Slicing a valley into transverse oscillators

A particle in two dimensions has H = −∇² + V with V = x²/2 + (4x² + 1/2)²y² (ħ²/2m = 1). E₀ is its lowest energy. Bound E₀ from below by solving for y at fixed x, and from above by a trial state.

Bounds are rounded outwards (lower ones down, upper ones up). Gaps and percentages come from the rounded numbers as printed.

At fixed x the y oscillator has energy at least 4x² + 1/2. So E₀ is at least the lowest level of a particle on the line, for which now V = 9x²/2 + 1/2. Its ground state is even, so work on x > 0. For real W(x), integrating ‖ψ′ + Wψ‖² by parts gives H = A†A + U, with A = d/dx + W and U = V + W′ − W² (W(0) = 0 leaves no boundary term). As A†A ≥ 0, E₀ ≥ inf U, and a number lies under U if the difference can be written with no negative term.

With W = ax, U = (9/2 − a²)x² + a + 1/2, and inf U is largest near a = 2.12. For W = 21x/10,
  W′ = 21/10 and W² = 441x²/100
  U = 9x²/100 + 13/5
  U − 13/5 = 9x²/100 ≥ 0
so E₀ ≥ 13/5 = 2.6.

Upper bound, in the plane. Under ψ², let x and y be independent Gaussians with variances α and β, and means 0. The Gaussian has ⟨H⟩ = 1/(4α) + 1/(4β) + α/2 + β(48α² + 4α + 1/4), and α = 1/6 and β = 1/3 give E₀ ≤ 3/2 + 3/4 + 1/12 + 3/4 = 37/12 < 3.09.

So 2.60 ≤ E₀ ≤ 3.09, a gap of 17% of the zero-point energy. Numerically (uncertified) E₀ ≈ 2.828. On the same scale the lower bound misses it by 8.1%, and the upper by 9.3%. The problem on the line has its level near 2.621, so slicing causes 91% of the best lower bound's miss.